Hydrogen in a spherical cavity with a screening cloud: hypervirial bounds

In atomic units, H = −½∇² − 1/r + 0.5 − (1/54)r² acts in the 3D continuum region r < 3, with ψ = 0 at r = 3. The terms after the first two are the potential of a uniform cloud of charge −1 that fills the ball. Use moments of the density to locate E, the lowest level with ℓ = 0, and its force on the wall at r = R = 3, meaning −∂E/∂R at fixed potential. Levels are counted within that sector.

Bounds, including intermediate ones, are rounded outwards (lower ones down, upper ones up), and the e at which the search starts is rounded down. Gaps come from the printed numbers.

With r = 3x and e = 18E, u = r × (radial function) obeys −u″ + Qu = eu, where Q = −6/x + 9 − 3x². Let ∫u² dx = 1 and w = u′(1)². For g(0) = 0, the commutator with g∂ + ∂g gives ⟨Dg⟩ = g(1)w, where Dg = ½g‴ + 2(e − Q)g′ − Q′g. So
  g = x: w = 2e + 6⟨1/x⟩ − 18 + 12⟨x²⟩
  g = x²: w = 4e⟨x⟩ + 18 − 36⟨x⟩ + 18⟨x³⟩
  g = x³: w = 6e⟨x²⟩ + 3 + 30⟨x⟩ − 54⟨x²⟩ + 24⟨x⁴⟩
  g = x⁴: w = 8e⟨x³⟩ + 12⟨x⟩ + 42⟨x²⟩ − 72⟨x³⟩ + 30⟨x⁵⟩
  g = x⁵: w = 10e⟨x⁴⟩ + 30⟨x²⟩ + 54⟨x³⟩ − 90⟨x⁴⟩ + 36⟨x⁶⟩
  g = x⁶: w = 12e⟨x⁵⟩ + 60⟨x³⟩ + 66⟨x⁴⟩ − 108⟨x⁵⟩ + 42⟨x⁷⟩
  g = x⁷: w = 14e⟨x⁶⟩ + 105⟨x⁴⟩ + 78⟨x⁵⟩ − 126⟨x⁶⟩ + 48⟨x⁸⟩
If Dg > 0 inside and g(1) ≤ 0, the two sides have opposite signs, so no level has that e. Dg is linear in e, so checking two energies excludes all between. The windows below are placed knowing the levels, from local-energy bounds.

The terms 0.5 − (1/54)r² are at least 1/3. Removing the wall at r = 3 lowers every level, to the Coulomb level n = 1, so E ≥ −1²/(2·1²) + 1/3 ≥ −0.1667. The search therefore starts at e = −4.

g = 6x − 57x² + 157x³ − 206x⁴ + 131x⁵ − 31x⁶ has g(1) = 0 and
  x·Dg = e(12x − 228x² + 942x³ − 1648x⁴ + 1310x⁵ − 372x⁶) + 36 − 663x + 4290x² − 13128x³ + 19020x⁴ − 10068x⁵ − 2832x⁶ + 4716x⁷ − 1302x⁸.
At e = −4 that is 36 − 711x + 5202x² − 16896x³ + 25612x⁴ − 15308x⁵ − 1344x⁶ + 4716x⁷ − 1302x⁸, which stays above 1 on 0 < x < 1, coming closest near x = 0.14.
At e = −3 that is 36 − 699x + 4974x² − 15954x³ + 23964x⁴ − 13998x⁵ − 1716x⁶ + 4716x⁷ − 1302x⁸, which stays above 0.27 on 0 < x < 1, coming closest near x = 0.15.
This excludes −4 ≤ e ≤ −3.

g = 2x − 36x² + 136x³ − 253x⁴ + 264x⁵ − 148x⁶ + 35x⁷ has g(1) = 0 and
  x·Dg = e(4x − 144x² + 816x³ − 2024x⁴ + 2640x⁵ − 1776x⁶ + 490x⁷) + 12 − 276x + 2340x² − 10026x³ + 22944x⁴ − 26589x⁵ + 11124x⁶ + 5094x⁷ − 6216x⁸ + 1680x⁹.
At e = −3 that is 12 − 288x + 2772x² − 12474x³ + 29016x⁴ − 34509x⁵ + 16452x⁶ + 3624x⁷ − 6216x⁸ + 1680x⁹, which stays above 0.13 on 0 < x < 1, coming closest near x = 0.74.
At e = −1.5 that is 12 − 282x + 2556x² − 11250x³ + 25980x⁴ − 30549x⁵ + 13788x⁶ + 4359x⁷ − 6216x⁸ + 1680x⁹, which stays above 0.17 on 0 < x < 1, coming closest near x = 0.13.
This excludes −3 ≤ e ≤ −1.5.

g = x − 42x² + 225x³ − 476x⁴ + 498x⁵ − 264x⁶ + 58x⁷ has g(1) = 0 and
  x·Dg = e(2x − 168x² + 1350x³ − 3808x⁴ + 4980x⁵ − 3168x⁶ + 812x⁷) + 6 − 99x + 2550x² − 17190x³ + 44568x⁴ − 50754x⁵ + 18756x⁶ + 10620x⁷ − 11088x⁸ + 2784x⁹.
At e = 8 that is 6 − 83x + 1206x² − 6390x³ + 14104x⁴ − 10914x⁵ − 6588x⁶ + 17116x⁷ − 11088x⁸ + 2784x⁹, which stays above 0.24 on 0 < x < 1, coming closest near x = 0.45.
At e = 13 that is 6 − 73x + 366x² + 360x³ − 4936x⁴ + 13986x⁵ − 22428x⁶ + 21176x⁷ − 11088x⁸ + 2784x⁹, which stays above 0.094 on 0 < x < 1, coming closest near x = 0.75.
This excludes 8 ≤ e ≤ 13.

Local-energy bounds show that the lowest level is the only one between e = −1.5 and 8, with the next Δ ≈ 27.2 higher. For each degree of g, linear programs extend chains of excluded windows inwards from those two values until the steps become small, each aimed part of the way to the known level and checked exactly. On what is left, any g with g(1) = 1 puts w between the extremes of Dg.
degree | new windows | e ≥ | e ≤ | gap/Δ | w ≥ | w ≤ | seconds
4 | 0 | −1.5 | 8.0 | 0.35 | 3 | 20 | 0.06
6 | 0 | −1.5 | 8.0 | 0.35 | 4 | 20 | 0.09
8 | 8 | −0.4 | 3.5 | 0.14 | 5.8 | 10.6 | 0.2
10 | 18 | 0.2 | 1.6 | 0.051 | 6.4 | 8.0 | 0.5
12 | 20 | 0.46 | 1.14 | 0.025 | 6.65 | 7.40 | 0.7
14 | 9 | 0.58 | 1.12 | 0.020 | 6.77 | 7.38 | 0.5
16 | 4 | 0.62 | 1.11 | 0.018 | 6.83 | 7.37 | 0.4
The best of these give 0.034 ≤ E ≤ 0.062, and the force w/(2R³) = w/54 lies between 0.126 and 0.137.

The eigenfunction has e ≈ 0.819, ⟨1/x⟩ ≈ 3.5285, ⟨x⟩ ≈ 0.39060 and ⟨x²⟩ ≈ 0.18605 (uncertified), so the first relation reads w ≈ 1.638 + 21.171 − 18.000 + 2.233 ≈ 7.04.